Four charged spinless bosons on a sphere around a monopole

Four charged spinless bosons move on a continuous sphere of radius R = 0.5 bohr, pierced evenly by three flux quanta (all Landau levels, no Zeeman term). In units of R and ħ²/mR², and with kinetic momenta π, H = Σ½πᵢ² + ΣV over six pairs, with V = 0.5/r along the chord r. E is the lowest level with L = 4.

Bounds are rounded outwards (lower ones down, upper ones up). Gaps come from the printed numbers.

Shells l = 3/2, 5/2, 7/2, 9/2, … have energies 0.75, 3.25, 6.75, 11.25, … This symmetry first occurs in the configuration (3/2)⁴, and has 1, 3, 5, 3, 4, 9, 2, … multiplets at kinetic energies 3, 5.5, 8, 9, 10.5, 11.5, 13, … So r ≤ 2 gives E ≥ 3 + 6 × 0.25 = 4.5.

In Legendre polynomials 1/r = ΣPₖ and r = 4/3 − (4/5)P₁ − (4/21)P₂ − (4/45)P₃ − … By exchange symmetry and angular momentum J, that state and the first of some other symmetries have these numbers of pairs.
pair | J | ⟨1/r⟩ = ⟨P₀⟩ + ⟨P₁⟩ + … | ⟨r⟩ | L = 4 | L = 3 | L = 2 | L = 6
(3/2)², symmetric | 1 | 1 − 11/25 + 1/25 + 3/175 = 108/175 | 176/105 | 11/5 | 3 | 18/5 | 0
(3/2)², symmetric | 3 | 1 + 9/25 + 1/25 + 1/1225 = 1716/1225 | 2288/2205 | 19/5 | 3 | 12/5 | 6
For L = 4, first order is 3 + 0.5 × (1.3577 + 5.3231), so E ≤ 6.341. Bazley's V ≥ Π(ΠV⁻¹Π)⁻¹Π, with Π projecting on this configuration, puts 1/⟨r⟩ for ⟨1/r⟩, giving 3 + 0.5 × (1.3125 + 3.6622) ≈ 5.487. The untouched levels start at 5.5, so E ≥ 5.487.

Projecting V + c on all products under a kinetic cut leaves the others above cut − 6c. For example 1/(V + 3.9) ≈ 0.229 − 0.0208P₁ − 0.0170P₂ − 0.0143P₃ − … Against Rayleigh–Ritz there, relative to the Coulomb shift 3.12:
cut | multiplets | c | lower | upper | gap | time
8 | 4 | 0.3 | 5.769 | 6.204 | 14% | 20 ms
10.5 | 12 | 0.7 | 5.889 | 6.150 | 8.4% | 40 ms
14 | 30 | 1.3 | 5.949 | 6.135 | 6.0% | 0.10 s
18.5 | 74 | 2 | 5.985 | 6.126 | 4.5% | 0.26 s
23.5 | 150 | 2.8 | 6.007 | 6.120 | 3.6% | 0.73 s
30 | 306 | 3.9 | 6.030 | 6.115 | 2.7% | 8.9 s (with set-up for all rows)
At the last cut c = 0 would give 5.962. Altogether 6.030 ≤ E ≤ 6.115. In the trial state's main configurations, the projected (and trial) state has weight 0.954 (0.945) in (3/2)⁴, 0.037 (0.043) in (3/2)³(5/2), 0.005 (0.007) in (3/2)²(5/2)², 0.001 (0.002) in (3/2)³(7/2) and 0.001 (0.001) in (3/2)²(5/2)(7/2), and its pairs average P₁ ≈ −0.009 (−0.015), P₂ ≈ 0.015 (0.011) and P₃ ≈ −0.012 (−0.015).

The same method encloses those other symmetries' lowest levels.
symmetry | first in | first order | lowest level | against E
L = 3 | (3/2)⁴ | 3 + 0.5 × (1.8514 + 4.2024) ≈ 6.027 | [5.753, 5.836] | 0.194 to 0.362 below
L = 2 | (3/2)⁴ | 3 + 0.5 × (2.2217 + 3.3620) ≈ 5.792 | [5.616, 5.698] | 0.332 to 0.499 below
L = 6 | (3/2)⁴ | 3 + 0.5 × (8.4049) ≈ 7.202 | [6.59, 6.73] | 0.475 to 0.700 above